Moment bounds for a square of two-orbital ions with four electrons

The cluster has eight orbitals and four electrons, with model parameters in eV:
- ions A, B, C and D: orbitals a and b at ε = 0; U = 3, J = 0.7
Each atom has Σ εᵢnᵢ + U Σ nᵢ↑nᵢ↓, plus Kanamori's (U − 5J/2)nᵢnⱼ − 2J Sᵢ·Sⱼ + J(c†ᵢ↑c†ᵢ↓cⱼ↓cⱼ↑ + h.c.) for each pair of its orbitals. The hopping −t Σσ (c†ᵢσ cⱼσ + h.c.) has t = 1 for A(a)–B(a), B(a)–C(a), C(a)–D(a) and A(a)–D(a); t = 0.25 for A(b)–B(b), B(b)–C(b), C(b)–D(b) and A(b)–D(b).

E(S) is this finite model's lowest energy with total spin S. Do high-degree operators on single atoms or bilinears between atoms give the better lower bound?

Bounds are rounded outwards (lower ones down, upper ones up, after a tiny safety margin that can shift even round values). Gaps and percentages come from the printed numbers.

Writing n(s) for n electrons with spin s, the interacting atoms have these lowest energies at and near their fillings:
- A, B, C and D: 0(0) at 0; 1(1/2) at 0; 2(0) at 2.3; 2(1) at 0.9

Without hopping, a lowest state has 1(1/2) on A, 1(1/2) on B, 1(1/2) on C and 1(1/2) on D, at 0. With it, numerical eigenvectors give E(0) ≤ −3.2970, E(1) ≤ −3.0140 and E(2) ≤ −1.9498. For certified lower bounds we minimize ⟨H⟩ over symmetric moments that make ⟨X†Y⟩ positive semidefinite for X and Y in one list for the whole cluster, in a state annihilated by Σnᵢ − 4, by the total Sᶻ − S and S⁺, and by operators that lead to an impossible sector. The list always has 1, c, c† and the bilinears within each atom.

One route adds the bilinears between atoms, which gives the D, Q and G conditions. The other makes each interacting atom's density matrix positive, and adds the spin-½ parts of its cubic operators c†cc and quintic ones c†c†ccc, with adjoints, in which just one orbital, a hopping one, appears an odd number of times. For example, with A's orbitals numbered in order, the commutator of c₁↑ with that atom's energy is 3n₁↓c₁↑ + 0.9n₂↑c₁↑ + 1.6n₂↓c₁↑ − 0.7S⁻₂c₁↓ + 0.7c†₁↓c₂↓c₂↑. Spin dressing adds Sᶻc↑ + S⁻c↓, with an ion's spin and another atom's hopping electron.

constraints | moments for each S | seconds | E(0) ≥ | E(1) ≥ | E(2) ≥ | gap/|E(0)|
atomic density matrices | 44, 85, 85 | 0.2 | −5.001 | −4.501 | −2.501 | 52%
those + cubic | 100, 197, 197 | 0.3 | −3.715 | −3.404 | −2.091 | 13%
those + cubic + quintic | 220, 437, 437 | 1 | −3.566 | −3.304 | −2.091 | 8.2%
DQG | 114, 260, 260 | 0.6 | −3.402 | −3.0714 | −1.9584 | 3.2%
DQG + atomic density matrices | 117, 265, 265 | 0.6 | −3.402 | −3.0714 | −1.9584 | 3.2%
both routes | 277, 585, 585 | 2.8 | −3.3725 | −3.0674 | −1.9567 | 2.3%
both + spin dressing | 365, 773, 773 | 6.8 | −3.3534 | −3.0609 | −1.9563 | 1.7%

For the singlet, which hopping takes down to −3.30 eV, the atomic route leaves 2.6 times the gap that DQG does. The trial states put the triplet 283 meV above the singlet, and the table proves at least 236.1 meV. These are some uncertified optimal moments for S = 0, each rounded on its own, where a hop is Σσ (c†c + h.c.).

mean of | first row | with cubic | DQG | last row | trial state, symmetrized
electrons in A(a) | 0.500 | 0.621 | 0.519 | 0.508 | 0.500
electrons in A(b) | 0.500 | 0.379 | 0.481 | 0.492 | 0.500
spin squared on A | 0.750 | 0.743 | 0.761 | 0.753 | 0.751
hop A(a)–B(a) | 1.000 | 0.961 | 0.910 | 0.912 | 0.919
hop A(b)–B(b) | 1.000 | 0.705 | 0.757 | 0.792 | 0.803
spin product of A and B | −0.420 | −0.263 | −0.215 | −0.202 | −0.206

Scaling every hopping changes the comparison as follows.

S | factor | E(S) ≤ | with cubic | gap | DQG | gap
0 | 0.25 | −0.3356 | −0.562 | 67% | −0.451 | 34%
0 | 0.5 | −1.1764 | −1.523 | 29% | −1.318 | 12%
0 | 2 | −7.9599 | −8.391 | 5.4% | −8.0115 | 0.65%
0 | 4 | −17.6894 | −18.059 | 2.1% | −17.7120 | 0.13%
1 | 0.25 | −0.3010 | −0.521 | 73% | −0.3995 | 33%
1 | 0.5 | −1.0636 | −1.403 | 32% | −1.172 | 10%
1 | 2 | −7.2970 | −7.655 | 4.9% | −7.3200 | 0.32%
1 | 4 | −16.1608 | −16.440 | 1.7% | −16.1713 | 0.065%
2 | 0.25 | −0.2716 | −0.3202 | 18% | −0.2802 | 3.2%
2 | 0.5 | −0.7845 | −0.8786 | 12% | −0.7940 | 1.2%
2 | 2 | −4.3941 | −4.571 | 4.0% | −4.4007 | 0.15%
2 | 4 | −9.3615 | −9.561 | 2.1% | −9.3658 | 0.046%